A one-dimensional cluster A₃B with contact forces

The real line holds three bosons A of mass 4 and one particle B of mass 1. H = Σpᵢ²/2mᵢ + Σgᵢⱼδ(xᵢ − xⱼ) over six pairs (ħ = 1), where g(AA) = −1 and g(AB) = −4. Is A₃B stable, and where is the bottom E of its spectrum?

Decimal bounds, including those on the margin of stability, are rounded outwards (lower ones down, upper ones up). Percentages come from the printed bounds.

A pair of reduced mass μ has the cusp exp(−κ|x|), with κ = −μg: κ(AA) = 1 × 2 = 2 and κ(AB) = 4 × 4/5 = 16/5. So A₂ is bound at −½ × 2 × 1 = −1 and AB is bound at −½ × 16/5 × 4 = −32/5.

Hall–Post: the internal kinetic energy is the sum of the pairs' relative ones with weights (mᵢ + mⱼ)/13, and each weight divides that pair's energy. That gives E ≥ −3 × 1/(8/13) − 3 × (32/5)/(5/13) = −10959/200 = −54.7950.

Barta: E is at least the least Hψ/ψ of any positive ψ. The product ψ of the six cusps cancels every δ, and decays in each gap at the rate a = Σκ of the pairs spanning it. With vᵢ = −∂ᵢ ln ψ/mᵢ, the two orderings up to reflection have
ordering | a | v | Hψ/ψ = −Σ½mv² | probability
AAAB | 36/5, 52/5, 48/5 | −9/5, −4/5, 1/5, 48/5 | −162/25 − 32/25 − 2/25 − 1152/25 = −1348/25 | 3/7
AABA | 36/5, 52/5, 36/5 | −9/5, −4/5, 16/5, 9/5 | −162/25 − 32/25 − 128/25 − 162/25 = −484/25 | 4/7
The least value, in AAAB, proves E ≥ −1348/25 = −53.9200. The probabilities go as 1/Πa, and averaging gives E ≤ −1196/35 ≤ −34.1714.

The v need not be a gradient. Squaring ∂ᵢ + mᵢvᵢ proves E ≥ −max Σ½mv² whenever the separation speeds of two neighbours, before and after their exchange, add up to at least −2g: 2 for AA and 8 for AB. The optimum rounds to this, with v reversed and negated in mirror images.
ordering | v | Σ½mv²
AAAB | −1.66, −0.66, 0.34, 7.87 | 37.58205
AABA | −2.38, −1.38, 2.62, 3.09 | 37.666
In AAAB, for instance, AA has 2 × 1 = 2 and AB has 7.53 + 0.47 = 8 with AABA. Hence E ≥ −37.666.

For an upper bound, let the rate in a gap depend freely on the two groups that it separates: a = 8.9 for A–A₂B, 8.3 for B–A₃ and 11.6 for A₂–AB.
ordering | probability | v | Σ½mv² | contacts Σga
AAAB | 0.5174 | −2.225, −0.675, 0.825, 8.3 | 46.62 | −8.9 − 11.6 − 33.2 = −53.7
AABA | 0.4826 | −2.225, −0.675, 2.7, 2.225 | 24.36 | −8.9 − 46.4 − 35.6 = −90.9
The unrounded entries give E ≤ −35.7741, and sums of 3, 8 and 24 such functions, with identical particles told apart and then symmetrized, give −36.0722, −36.2130 and −36.2527 (1.3 s).

Against E ≤ −36.2527, relative gaps are 51% for Hall–Post, 49% for Barta and 3.8% for the unrounded v, whose bound is −37.6146 (7 ms). Uncertified, the optimum's multipliers (and the trial state) give probability 0.611 (0.542) to AAAB and 0.389 (0.458) to AABA, while ⟨δ⟩ is 4.46 (4.84) for AA and 5.15 (4.83) for AB.

The same bound on the fragments gives thresholds of at least −18.8151 for A + A₂B, −37/5 for A₂ + AB and −4 for B + A₃. So A₃B is stable, by at least 17.4376, or about 48% of |E|.